Weighted clusters for the spin-1/2 ring-exchange model on a modulated checkerboard lattice, J = (0.6, 1, 0.5), K = 0.2

Spins 1/2 sit on an infinite checkerboard lattice with a periodic pattern of couplings. Its 2D cell has four sites (A1 to A4), and A4(−1,1) is A4 shifted by (−1,1) cells. Each cell's twelve bonds form three symmetry classes:
class 1, J₁ = 0.6: A1–A3, A2–A4(−1,1) (making dimers)
class 2, J₂ = 1: A1–A2, A1–A2(0,−1), A1–A4, A1–A4(−1,0), A2–A3, A2–A3(−1,0), A3–A4, A3–A4(0,1) (making a connected net)
class 3, J₃ = 0.5: A1–A3(−1,−1), A2–A4 (making dimers)
H = Σ J Sᵢ·Sⱼ + K Σ R counts each bond once, with K = 0.2 and ħ = 1. Each cell has a term R on the rings A1–A2(0,−1)–A3(0,−1)–A4 and A1–A2–A3(−1,0)–A4(−1,0). It is the cyclic permutation of the four spins plus its inverse. Bound the ground-state energy per site, e.

Bounds are rounded outwards (lower ones down, upper ones up). Unless stated otherwise, gaps and percentages come from the printed numbers.

Let c₁, c₂, c₃ be the means of ⟨S·S⟩ over each class and r that of ⟨R⟩ over the rings. Then e = 0.3 c₁ + 2c₂ + 0.25 c₃ + 0.1 r. One bond has S·S = −3/4, 1/4 at total spin 0, 1, with levels −0.45, 0.15 in class 1; −0.75, 0.25 in class 2; −0.375, 0.125 in class 3. R lies between −2 and 2. Term by term, e ≥ −(1/2) × 0.45 − 2 × 0.75 − (1/2) × 0.375 − (1/2) × 0.4 = −2.1125.

Any state bounds e from above. These repeat a unit along the given cell vectors, perhaps with commuting or disjoint gates on top, so that interval arithmetic can evaluate them on the infinite lattice.
optimized unit | repeated by | e ≤
four unentangled spins | (1,0) (0,1) | −0.3625 + 10⁻⁶
one 16-site cluster | (2,0) (0,2) | −0.5017
one 16-site cluster joined by three 4-site gates | (2,0) (1,−2) | −0.5317

For Anderson's cluster bound, spread one cell's total couplings, 1.2 for c₁, 8 for c₂, 1 for c₃ and 0.4 for r, over the matching terms in a cluster, to make an operator W. Averaged over its symmetry copies, ⟨W⟩ = 4e in the ground state, so e ≥ λ/4 for its lowest eigenvalue λ. The weights can be tuned, and other terms added with weights that cancel over equivalent places, since neither changes that average. These are five of 36 clusters tried with tuned weights, each the best trade-off of bound and simplicity in its size range, except IV, picked as a weaker contrast:
I, A1 with five of its six neighbours and two further sites: A1, A3, A2, A4, A2(0,−1), A4(−1,0), A3(−1,0), A3(0,−1)
II, a class-2 bond with seven of its eight neighbours and one further site: A1, A2, A3, A4, A4(−1,0), A2(0,−1), A3(−1,−1), A3(−1,0), A1(0,1), A3(0,−1)
III, A1 with its six neighbours and six further sites: A1, A3(−1,−1), A3, A2(0,−1), A4(−1,0), A2, A4, A3(−1,0), A3(0,−1), A1(1,0), A1(0,1), A2(1,0), A4(0,1)
IV, a class-3 bond with its eight neighbours and three further sites: A1, A3(−1,−1), A1(−1,−1), A2(0,−1), A4(−1,0), A2(−1,−1), A4(−1,−1), A3, A2, A4, A1(1,1), A1(−1,0), A1(0,−1)
V, a tetrahedron with its twelve neighbours: A1, A2, A3, A4, A1(1,1), A3(−1,−1), A2(1,−1), A4(−1,1), A1(1,0), A1(0,1), A3(−1,0), A3(0,−1), A2(1,0), A2(0,−1), A4(−1,0), A4(0,1)

The table has certified lower bounds on e, with the number of free weights in brackets. The gap is from a row's best bound to the best trial state's energy, relative to 0.5567, that state's depth below the infinite-temperature energy 0.025.
cluster | sites | bonds by class | equal weights | tuned weights | added pair terms | added four-site terms | gap | seconds
I | 8 | 2+10+1 | −0.7722 | −0.6563 (5) | −0.6546 (8) | −0.6397 (21) | 19% | 0.2
II | 10 | 2+13+3 | −0.7433 | −0.6404 (16) | −0.6256 (34) | not run | 17% | 0.6
III | 13 | 3+18+4 | −0.7040 | −0.6120 (13) | −0.6043 (30) | not run | 13% | 3
IV | 13 | 3+16+4 | −0.7483 | −0.6370 (12) | −0.6188 (27) | not run | 16% | 3
V | 16 | 5+24+5 | −0.6477 | −0.6031 (9) | −0.5966 (20) | not run | 12% | 23
On V, tuned weights close 38% of the gap from −0.6477 and added pair terms 5.6%.

Number the sites of V from 1 to 16. Each row's terms share its weight evenly.
for | terms | equal weight | mean in a ground state of that W | tuned weight
c₁ | 1–3 | 0.24 | 0.045 | 0.66
c₁ | 2–8, 4–7 | 0.48 | 0.053 | 0.31
c₁ | 13–16, 14–15 | 0.48 | 0.097 | 0.23
c₂ | 1–2, 1–4, 2–3, 3–4 | 4/3 | −0.234 | 3.33
c₂ | 1–14, 1–15, 3–13, 3–16 | 4/3 | −0.250 | 1.67
c₂ | 2–10, 2–11, 4–9, 4–12 | 4/3 | −0.241 | 1.62
c₂ | 5–13, 5–16, 6–14, 6–15 | 4/3 | −0.374 | 0.35
c₂ | 7–9, 7–12, 8–10, 8–11 | 4/3 | −0.376 | 0.36
c₂ | 9–13, 10–16, 11–15, 12–14 | 4/3 | −0.310 | 0.67
c₃ | 1–6, 3–5 | 0.4 | 0.065 | 0.26
c₃ | 2–4 | 0.2 | 0.054 | 0.58
c₃ | 9–12, 10–11 | 0.4 | 0.099 | 0.16
r | 1–2–11–15, 1–14–12–4, 9–13–3–4, 10–2–3–16 | 0.4 | −0.923 | 0.4
Equal weights let c₂ be −0.376 on 7–9 but −0.234 on the equivalent 1–2. Tuning gives these two terms the weights 0.090 and 0.83, and both means become −0.244 in a mixture of the tuned W's lowest states. For total Sᶻ = 0, 1, 2, 3, 4, W's lowest levels are −2.4122, −2.3970, −2.3721, −2.2535, −2.1294, and no other sector goes below the least of them. With these rounded weights, interval Cholesky factorization proves W ≥ −2.4123, so e ≥ −0.6031.

That optimum still tells apart operators that the lattice makes equivalent. Added terms equalize the sets (a), (b) and (c) in turn, each the best of up to four tried, using seven of the eleven further free weights.
set | added terms | mean just before its turn | weight
(a) | S·S on 1–7, 1–8, 3–7, 3–8 | −0.062 | 0.03
(a) | S·S on 1–13, 1–16, 3–14, 3–15 | −0.037 | 0.34
(a) | S·S on 9–16, 10–13, 11–14, 12–15 | −0.091 | −0.37
(b) | S·S on 1–9, 1–10, 3–11, 3–12 | 0.029 | 0.13
(b) | S·S on 2–13, 2–14, 4–15, 4–16 | 0.029 | 0.18
(b) | S·S on 5–9, 5–10, 6–11, 6–12 | −0.031 | −0.14
(b) | S·S on 7–13, 7–14, 8–15, 8–16 | −0.018 | −0.17
(c) | S·S on 2–5, 2–6, 4–5, 4–6 | −0.071 | 0.03
(c) | S·S on 2–9, 2–12, 4–10, 4–11 | −0.040 | 0.33
(c) | S·S on 9–14, 10–15, 11–16, 12–13 | −0.112 | −0.36
The 13 earlier weights are now 0.69, 0.37, 0.14, 3.46, 1.77, 1.74, 0.27, 0.3, 0.46, 0.28, 0.63, 0.09, 0.4. With this rounding, W ≥ −2.3902, so e ≥ −0.5976, a gain of 0.0055. With unrounded weights, the three steps bring 25%, 19% and 56% of the gain. The table's −0.5966 comes from a separate certificate, with all 20 free weights tuned to seven decimals.

The best lower bound is the table's entry for V with added pair terms, whose certificate isn't printed. So −0.5966 ≤ e ≤ −0.5317, which is 0.1692 to 0.2341 below the unentangled state's −0.3625. Diagonalizing 20 sites with periods (2,−1) (1,2) gives an uncertified −0.5553.
uncertified mean | optimum of cluster V | best trial state | difference × coefficient in e
c₁ | −0.0118 | 0.1834 | 0.0586
c₂ | −0.2434 | −0.3178 | −0.1488
c₃ | −0.0009 | 0.1844 | 0.0463
r | −1.0595 | 0.0267 | 0.1086
The last column adds up to 0.0647, which differs from cluster V's gap of 0.0649 owing to rounding.

Retuning cluster III, without added terms, at other values of K gives these bounds, beside its uncertified means:
K | e ≥ | c₁ | c₂ | c₃ | r
−0.4 | −0.7859 | 0.03 | −0.28 | 0.04 | 1.18
−0.2 | −0.6772 | 0.10 | −0.32 | 0.11 | 0.97
0 | −0.5993 | 0.17 | −0.35 | 0.18 | 0.52
0.4 | −0.7330 | −0.09 | −0.22 | −0.08 | −1.27
0.6 | −0.8623 | −0.09 | −0.21 | −0.08 | −1.31
1 | −1.1296 | −0.07 | −0.21 | −0.07 | −1.36
Used as a trial state at another K, the original ground state has energy e + (0.5 r)(K − 0.2), which can't be below that row's bound. Since e ≤ −0.5317, K = 1 gives r ≥ (−1.1296 + 0.5317)/0.4 ≥ −1.495 and K = 0 gives r ≤ (−0.5993 + 0.5317)/(−0.1) ≤ 0.676.